Temple and Schur bounds for V₄ as a cubane

Sites 1, 4 are V⁴⁺ (s = 1/2); sites 2, 3 are V³⁺ (s = 1). H = Σ J Sᵢ·Sⱼ over 6 bonds (model values, cm⁻¹):
J = 200 on 1–4
J = 80 on 1–3
J = 60 on 1–2, 2–4, 3–4
J = 20 on 2–3
Bound E(S), the lowest energy of total spin S, and find the ground state's spin.

Bounds are rounded outwards (lower ones down, upper ones up), and the squared elements w and the terms of Schur's sum are rounded up. Errors and differences come from the printed numbers.

With S(…) summing spins, H is H₀ = 200 S₁·S₄ + 20 S₂·S₃ + 60 S(1,4)·S(2,3) plus V = 20 S₁·S₃. If S(1,4) and S(2,3) have spins a and b, H₀ has Kambe's levels ε = 70 a(a+1) − 20 b(b+1) + 30 S(S+1) − 190. Also 20 S₁·S₃ ≥ −20×(1/2)×(1 + 1) = −20.

By Weyl, a sector's nth level is at least its nth ε − 20; ρ is this bound for n = 2. Its first Kambe state has ⟨H⟩ = η ≥ E, where each bond of V adds J × projection factors × the dot product of the groups it joins. V's squared elements w to other states follow from 6j symbols, and only nonzero ones are listed. Temple gives E ≥ η − Σw/(ρ − η) if η < ρ. The Schur complement gives E ≥ L if L < ρ and Σ w/(ε − 20 − L) ≤ η − L.

S = 1, 4 multiplets: (a, b) = (0, 1) at ε = −170, (1, 2) at −110, (1, 1) at −30, (1, 0) at 10.
  η = −170 + 0 = −170, and ρ = −130.
  To (1, 2) at −110: w = 20²×5/24 < 83.34
  To (1, 1) at −30: w = 20²×1/8 = 50
  To (1, 0) at 10: w = 20²×1/6 < 66.67
  Temple: E ≥ −170 − 200.01/40 ≥ −175.01.
  Schur: L = −172.77 works, as 83.34/42.77 + 50/122.77 + 66.67/162.77 ≤ 1.949 + 0.408 + 0.41 = 2.767 ≤ 2.77.

S = 0, 2 multiplets: (a, b) = (0, 0) at ε = −190, (1, 1) at −90.
  η = −190 + 0 = −190, and ρ = −110.
  To (1, 1) at −90: w = 20²×1/2 = 200
  Temple: E ≥ −190 − 200/80 ≥ −192.50.
  Schur: L = −192.43 works, as 200/82.43 ≤ 2.427 ≤ 2.43.

Diagonalization certifies −172.420 ≤ E(1) ≤ −172.419. Errors from that upper end, relative to η − E ≈ −170 + 172.419 = 2.419, with Schur and Ritz keeping the lowest Kambe states exactly:
  Weyl: ≥ −190 (727%)
  Temple: ≥ −175.01 (107%)
  1 state: ≥ −172.77 (15%), ≤ −170 (100%)
  2 states: ≥ −172.447 (1.2%), ≤ −171.78 (26%)
  3 states: ≥ −172.469 (2.1%), ≤ −172.02 (16%)
Schur's bound holds at every size, but need not rise with it.

For other spins Weyl gives E(2) ≥ −150 from (0, 2), E(3) ≥ 170 from (1, 2). So S = 0 is lowest, by between −172.42 + 190 = 17.58 and −172.419 + 192.43 = 20.011 cm⁻¹.